Testing the textbook uncertainty estimate for a three-term power-law potential in three dimensions

(a) A particle in three dimensions has H = −∇² + V with V = r³/4 + 2r² − 2/r (ħ²/2m = 1). E₀ is its lowest energy with angular momentum ℓ = 1. The kinetic energy here is at least (25/4)/⟨r²⟩. Let C be the minimum over s > 0 of F = 25/(4s²) + V(s). Prove or refute the claim E₀ ≥ C.
(b) As in (a), with V = r³ + 2r² − 2/r.
(c) As in (a), with V = 2r³ + 2r² − 2/r.

Bounds, including those on C, are rounded outwards (lower ones down, upper ones up). Gaps and percentages come from the rounded numbers as printed.

(a) Writing ψ = rYf(r), with Y a spherical harmonic, makes f a radial function in 5 dimensions, with ∇²f = f″ + 4f′/r and weight r⁴.

Jensen's inequality would settle it if V were convex in r², but −2/r is concave in it. Here F = s³/4 + 2s² − 2/s + 25/(4s²), and
  s²(F − 149/25) = s⁵/4 + 2s⁴ − 149s²/25 − 2s + 25/4 = (s − 6/5)²(s³/4 + 497s²/192 + 2525s/432 + 625/144) + 11s⁴/960 + 41s³/5400 ≥ 0
while F(5/4) = 125/256 + 25/8 − 8/5 + 4 = 7697/1280 < 6.014. So C is at most that, and at least 149/25 = 5.96.

The state f = e^(−a²r²/2) has ⟨rⁿ⁺²⟩/⟨rⁿ⟩ = (n + 5)/(2a²) and ⟨r⟩ = 8/(3√π·a), and kinetic energy 5a²/2. So ⟨H⟩ = 5a²/2 + 2/(√π·a³) + 5/a² − 8a/(3√π), which has a minimum near a = 1.34, and a = 4/3 gives E₀ ≤ 40/9 + 27/(32√π) + 45/16 − 32/(9√π) < 5.727. That is less than C, so the claim is false.

A valid lower bound. For real W(r), integrating ‖f′ + Wf‖² by parts gives H = A†A + U, with A = d/dr + W and U = V + div W − W², where div W = W′ + 4W/r (it is enough to treat f that vanish near r = 0). As A†A ≥ 0, E₀ ≥ inf U, and a number lies under U if the difference can be written with no negative term. With W = a, U = r³/4 + 2r² − a² + (4a − 2)/r, and inf U is largest near a = 1.90. For W = 2,
  div W = 8/r and W² = 4
  U = r³/4 + 2r² − 4 + 6/r
  r(U − 25/6) = r⁴/4 + 2r³ − 49r/6 + 6 = (r − 1)²(r²/4 + 5r/2 + 2/3) + (49/12)(r − 8/7)² ≥ 0
so E₀ ≥ 25/6 > 4.166.

So 4.166 ≤ E₀ ≤ 5.727, a gap of 35% of the kinetic energy (4.51). Numerically (uncertified) E₀ ≈ 5.7151. On the same scale the lower bound misses it by 34%, and the upper by 0.26%. C ≈ 5.9856 lies above the numerical E₀ by 6.0% of that scale.

(b) Jensen's inequality would settle it if V were convex in r², but −2/r is concave in it. Here F = s³ + 2s² − 2/s + 25/(4s²), and
  s²(F − 283/40) = s⁵ + 2s⁴ − 283s²/40 − 2s + 25/4 = (s − 11/10)²(s³ + 21s²/5 + 803s/100 + 3509/1000) + 2(s − 1)² + 7s/2000 + 411/100000 ≥ 0
while F(9/8) = 729/512 + 81/32 − 16/9 + 400/81 < 7.116. So C is at most that, and at least 283/40 = 7.075.

The state f = e^(−a²r²/2) has ⟨rⁿ⁺²⟩/⟨rⁿ⟩ = (n + 5)/(2a²) and ⟨r⟩ = 8/(3√π·a), and kinetic energy 5a²/2. So ⟨H⟩ = 5a²/2 + 8/(√π·a³) + 5/a² − 8a/(3√π), which has a minimum near a = 1.48, and a = 3/2 gives E₀ ≤ 45/8 + 64/(27√π) + 20/9 − 4/√π < 6.928. That is less than C, so the claim is false.

A valid lower bound. With W = a, U = r³ + 2r² − a² + (4a − 2)/r, and inf U is largest near a = 2.07. For W = 2,
  div W = 8/r and W² = 4
  U = r³ + 2r² − 4 + 6/r
  r(U − 29/6) = r⁴ + 2r³ − 53r/6 + 6 = r(r − 1)²(r + 4) + 7(r − 11/12)² + 17/144 ≥ 0
so E₀ ≥ 29/6 > 4.833.

So 4.833 ≤ E₀ ≤ 6.928, a gap of 38% of the kinetic energy (5.49). Numerically (uncertified) E₀ ≈ 6.9179. On the same scale the lower bound misses it by 38%, and the upper by 0.18%. C ≈ 7.0968 lies above the numerical E₀ by 3.3% of that scale.

(c) Jensen's inequality would settle it if V were convex in r², but −2/r is concave in it. Here F = 2s³ + 2s² − 2/s + 25/(4s²), and
  s²(F − 206/25) = 2s⁵ + 2s⁴ − 206s²/25 − 2s + 25/4 = s(s − 1)²(2s² + 6s + 10) + (144/25)(s − 25/24)² ≥ 0
while F(1) = 2 + 2 − 2 + 25/4 = 33/4 = 8.25. So C is at most that, and at least 206/25 = 8.24.

The state f = e^(−a²r²/2) has ⟨rⁿ⁺²⟩/⟨rⁿ⟩ = (n + 5)/(2a²) and ⟨r⟩ = 8/(3√π·a), and kinetic energy 5a²/2. So ⟨H⟩ = 5a²/2 + 16/(√π·a³) + 5/a² − 8a/(3√π), which has a minimum near a = 1.60, and a = 5/3 gives E₀ ≤ 125/18 + 432/(125√π) + 9/5 − 40/(9√π) < 8.187. That is less than C, so the claim is false.

A valid lower bound. With W = br + a/r, U = 2r³ + (2 − b²)r² + 5b − 2ab − 2/r + (3a − a²)/r², and inf U is largest near a = 0.112 and b = 2.40. For W = 19r/8 + 1/(8r),
  div W = 95/8 + 3/(8r²) and W² = 361r²/64 + 19/32 + 1/(64r²)
  U = 2r³ − 233r²/64 + 361/32 − 2/r + 23/(64r²)
  r²(U − 8) = 2r⁵ − 233r⁴/64 + 105r²/32 − 2r + 23/64 = (r − 1)²[2r(r − 1/2)² + (151/64)(r − 57/151)² + 7/302] ≥ 0
so E₀ ≥ 8.

So 8.000 ≤ E₀ ≤ 8.187, a gap of 2.9% of the kinetic energy (6.44). Numerically (uncertified) E₀ ≈ 8.1450. On the same scale the lower bound misses it by 2.3%, and the upper by 0.65%. C ≈ 8.2475 lies above the numerical E₀ by 1.6% of that scale.